A one-dimensional complex A₃B with contact forces

The real line holds three bosons A of mass 4 and charge −1 and one particle B of mass 1 and charge 2. H = Σpᵢ²/2mᵢ + Σgᵢⱼδ(xᵢ − xⱼ) over six pairs (ħ = 1), with the charges' products g(AA) = 1 and g(AB) = −2. Is A₃B stable, and where is the bottom E of its spectrum?

Decimal bounds are rounded outwards (lower ones down, upper ones up). Percentages come from the printed bounds.

A pair of reduced mass μ has the cusp exp(−κ|x|), with κ = −μg: κ(AA) = −1 × 2 = −2 and κ(AB) = 2 × 4/5 = 8/5. So AB is bound at −½ × 8/5 × 2 = −8/5.

Hall–Post: the internal kinetic energy is the sum of the pairs' relative ones with weights (mᵢ + mⱼ)/13, and each weight divides that pair's energy. Dropping the AA repulsion leaves E ≥ −3 × (8/5)/(5/13) = −312/25 = −12.4800.

Barta: E is at least the least Hψ/ψ of any positive ψ. The product ψ of the six cusps cancels every δ, and decays in each gap at the rate a = Σκ of the pairs spanning it. With vᵢ = −∂ᵢ ln ψ/mᵢ, the two orderings up to reflection have
ordering | a | v | Hψ/ψ = −Σ½mv²
AAAB | −12/5, −4/5, 24/5 | 3/5, −2/5, −7/5, 24/5 | −18/25 − 8/25 − 98/25 − 288/25 = −412/25
AABA | −12/5, −4/5, −12/5 | 3/5, −2/5, 8/5, −3/5 | −18/25 − 8/25 − 32/25 − 18/25 = −76/25
The least value, in AAAB, proves E ≥ −412/25 = −16.4800. The rate between A and A₂B is −12/5, so ψ is not normalizable and is no trial state.

The v need not be a gradient. Squaring ∂ᵢ + mᵢvᵢ proves E ≥ −max Σ½mv² whenever the separation speeds of two neighbours, before and after their exchange, add up to at least −2g: −2 for AA and 4 for AB. The optimum rounds to this, with v reversed and negated in mirror images.
ordering | v | Σ½mv²
AAAB | 0, 0, −0.75, 2.98 | 5.5652
AABA | −0.16, −1.16, 0.84, 1.11 | 5.5594
In AAAB, for instance, AA has 2 × 0 = 0, AA has 2 × (−0.75) = −1.5 and AB has 3.73 + 0.27 = 4 with AABA. Hence E ≥ −5.5652.

For an upper bound, let the rate in a gap depend freely on the two groups that it separates: a = 1.2 for A–A₂B, 3.5 for B–A₃ and 2.5 for A₂–AB.
ordering | probability | v | Σ½mv² | contacts Σga
AAAB | 0.2553 | −0.3, −0.325, −0.25, 3.5 | 6.641 | 1.2 + 2.5 − 7 = −3.3
AABA | 0.7447 | −0.3, −0.325, 1.3, 0.3 | 1.416 | 1.2 − 5 − 2.4 = −6.2
The unrounded entries give E ≤ −2.7092, and sums of 3, 8 and 24 such functions, with identical particles told apart and then symmetrized, give −3.1527, −3.2583 and −3.3166 (1.0 s).

Against E ≤ −3.3166, relative gaps are 276% for Hall–Post, 397% for Barta and 68% for the unrounded v, whose bound is −5.5629 (7 ms). Dropping the AA repulsion lowers that to −6.875.

The same bound on the fragments gives thresholds of at least −3.6942 for A + A₂B, −8/5 for A₂ + AB and 0 for B + A₃. The upper bound is not below the value for A + A₂B, so stability is left open.